Gap of a frustration-free condensate with 3 modes

N bosons with annihilators a, b, c have the Hamiltonian H/N, where H = B₁†B₁ + B₂†B₂ + B₃†B₃ + B₄†B₄ and
B₁ = 2a² − bc
B₂ = 2ac − bc
B₃ = b² − 2bc
B₄ = bc − 2c²
Bound the least nonzero level Δ as N → ∞.

All bounds are rounded outwards (lower ones down, upper ones up). The percentage width comes from the printed bounds.

H is a sum of positive terms hᵢⱼ, one for each pair of particles. On monomials in the creation operators it acts by differentiation, and is an integer matrix. Two particles: H = [[8,0,0,−2,0], [0,4,0,−2,0], [0,0,2,−2,0], [−4,−2,−4,7,−4], [0,0,0,−2,8]] on a²,ac,b²,bc,c²; and H = 0 on any other pair. So a pair term has norm at most 12.143.

Upper bounds. A condensate φ on which every B vanishes has zero energy. Move one boson to an eigenvector of the weighted sum of ∇B∇Bᵀ/|φ|². That state is an eigenstate of H/N up to an error of order 1/√N, so each nonzero eigenvalue x is at least Δ. For example, by amplitudes a:b:c,
1:2:1 has [[20,−6,−8], [−6,7,−8], [−8,−8,24]]/6, x(6x² − 51x + 104) = 0, so Δ ≤ (51 − √105)/12 ≤ 3.3961.

Lower bounds. H² sums products of pair terms that coincide (≥ 0), share one particle (T) or are disjoint (R ≥ 0). If T + tR ≥ κH for n particles and some fixed t, averaging over the n-subsets of N particles gives T + tR(n − 3)/(N − 3) ≥ κH(N − 2)/(n − 2). For large N the left side is at most H², so Δ ≥ κ/(n − 2). For n = 3, κ is the least generalized eigenvalue away from the zero mode. On the class of connected states on which H acts:
a³,a²b,a²c,ab²,abc,ac²,b³,b²c,bc²,c³: H = [[24,0,0,0,−2,0,0,0,0,0], [0,8,0,0,0,0,0,−4,0,0], [0,0,16,0,−2,0,0,0,−4,0], [0,0,0,2,−2,0,0,0,0,0], [−12,0,−4,−4,11,−4,0,−4,0,0], [0,0,0,0,−2,16,0,0,−4,0], [0,0,0,0,0,0,6,−4,0,0], [0,−4,0,0,−2,0,−12,16,−8,0], [0,0,−4,0,0,−4,0,−8,22,−12], [0,0,0,0,0,0,0,0,−4,24]], T = [[384,0,0,0,−40,0,0,8,0,0], [0,8,0,0,4,0,24,−36,24,0], [0,0,168,0,−32,8,0,32,−92,24], [0,0,0,0,−8,0,0,8,0,0], [−240,8,−64,−16,80,−48,24,−64,56,0], [0,0,8,0,−24,168,0,32,−108,24], [0,8,0,0,4,0,48,−52,24,0], [24,−36,32,8,−32,32,−156,226,−208,72], [0,24,−92,0,28,−108,72,−208,402,−372], [0,0,8,0,0,8,0,24,−124,408]], κ = −3.333
That proves nothing.

Lower bounds on Δ as n grows. Knabe's version uses only the n-particle gap ε and the pair term's norm, and the other columns are κ/(n − 2):
n | largest matrix | gap ε of H ≥ | Knabe (ε − 12.143)/(n − 2) | t = 0 | t = 1 | t = 100 | seconds
3 | 10 | 1.395 | none | fails (≈ −3.3) | fails (≈ −3.3) | fails (≈ −3.3) | 0.01
4 | 15 | 3.174 | none | fails (≈ −1.3) | fails (≈ −0.57) | 2.54 | 0.01
5 | 21 | 5.466 | none | fails (≈ −0.43) | 0.437 | 3.369 | 0.02
7 | 36 | 11.69 | none | 0.238 | 1.51 | 3.3861 | 0.02
10 | 66 | 24.98 | 1.60 | 0.597 | 2.50 | 3.3907 | 0.03
15 | 136 | 45.13 | 2.53 | 0.821 | 3.01 | 3.3930 | 0.08
25 | 351 | 79.54 | 2.93 | 0.977 | 3.21 | 3.3944 | 0.7

So 3.3944 ≤ Δ ≤ 3.3961, a width of 0.050% of the upper bound. A worst state (uncertified) at n = 25, t = 100 has mean composition 18:65:17%, against 17:67:17% (100% in all before rounding) for the best condensate above.